The spin of four strongly repelling electrons on a seven-site cluster with 11 bonds

The seven sites have one orbital each, and the 11 bonds are 1–2–3–4–5–6, 1–4, 1–5, 1–7, 2–7, 3–7 and 4–7. The Hamiltonian is H = −t Σ hᵢⱼ + U Σ nᵢ↑nᵢ↓, where hᵢⱼ = Σσ (c†ᵢσ cⱼσ + h.c.) hops along a bond. Here t = 1, so energies are in units of t.

This finite Hubbard model holds four electrons, and E(S) is its lowest energy with total spin S. Which spin does the ground state have at large U, and from which U on can that be proved?

Each U that suffices for the proof is rounded up, as are bounds marked ≤. Ratios come from the printed numbers.

The one-electron levels are −3.489289, −1.289169, 0 (twice), 1, 1.778457 and 2. The fully polarized state fills the lowest four, for an energy of −4.7785 at any U. Let T be the hopping, P project on states with no doubly occupied site, and Q = 1 − P. At U = ∞ only PTP is left.

S | multiplets in P | in Q | lowest of T | lowest of PTP
0 | 70 | 126 | −9.5569 | −5.7390
1 | 105 | 105 | −8.2677 | −5.6934
2 | 35 | 0 | −4.7785 | −4.7785

The singlet wins at U = ∞, and since that state feels no repulsion, its energy E* ≈ −5.7390 is an upper bound at every U. For another spin, let γ be the height of PTP above E*, and κ the depth of T below E*, so that Q(H − E*)Q ≥ U − κ. With B = QTP, the Schur complement shows that this spin lies above E* once U > κ + ‖B(PTP − E*)⁻¹B†‖, and more crudely once U > κ + ‖B‖²/γ. For S = 1 the crude value is about 2.5287 + 16.28/0.0456. Keeping all of QHQ gives the exact U at which the spin passes E*. Each value is rounded up and verified (0.04 s in all), and covers every larger U. S = 2 has no states in Q, and stays above E*.

S | κ | γ | ‖B‖² | U that suffices: crude | with the resolvent | with all of QHQ
1 | 2.5287 | 0.0456 | 16.28 | 360 | 288 | 282

So the ground state is a singlet for every U ≥ 282. The crude test asks for 1.28 times that, and the resolvent for 1.02 times. The singlet's own energy is lower at finite U, and an upper bound found at one U holds for all smaller U. Using it in place of E* extends the proof a step at a time.

from U | E(0) ≤ | first other spin to reach it | proved down to U
282 | −5.7966 | 1 | 123
123 | −5.8696 | 1 | 70.5
70.5 | −5.9634 | 1 | 44.9
44.9 | −6.0840 | 1 | 30
30 | −6.2402 | 1 | 20.3
20.3 | −6.4481 | 1 | 13.6
13.6 | −6.7289 | 1 | 8.71
8.71 | −7.1211 | 1 | 4.97

Together these prove S = 0 for all U ≥ 4.97, where we stop. Uncertified values of E(S) − E*, for the spins that depend on U, are:

U | S = 0 | S = 1
10 | −1.252 | −0.898
20 | −0.718 | −0.508
50 | −0.312 | −0.198
100 | −0.160 | −0.080
200 | −0.081 | −0.018
500 | −0.033 | 0.020
1000 | −0.016 | 0.033

Other electron numbers N < 7 go the same way. Near ties at U = ∞ are left undecided.

N | E* | other S | κ | γ | ‖B‖² | U with the resolvent | with all of QHQ
2 | −5.6128 (S = 0) | 1 | −0.8343 | 0.8343 | 0.00 | 0 | 0
3 | −6.2927 (S = 1/2) | 3/2 | −1.5142 | 1.5142 | 0.00 | 0 | 0
5 | −4.6168 (S = 1/2) | 3/2 | 3.6509 | 0.0546 | 16.22 | 278 | 272
5 | the same | 5/2 | −0.8383 | 0.8383 | 0.00 | 0 | 0
6 | −2.921 (S = 0 or 1, within 0.01) | – | – | – | – | – | –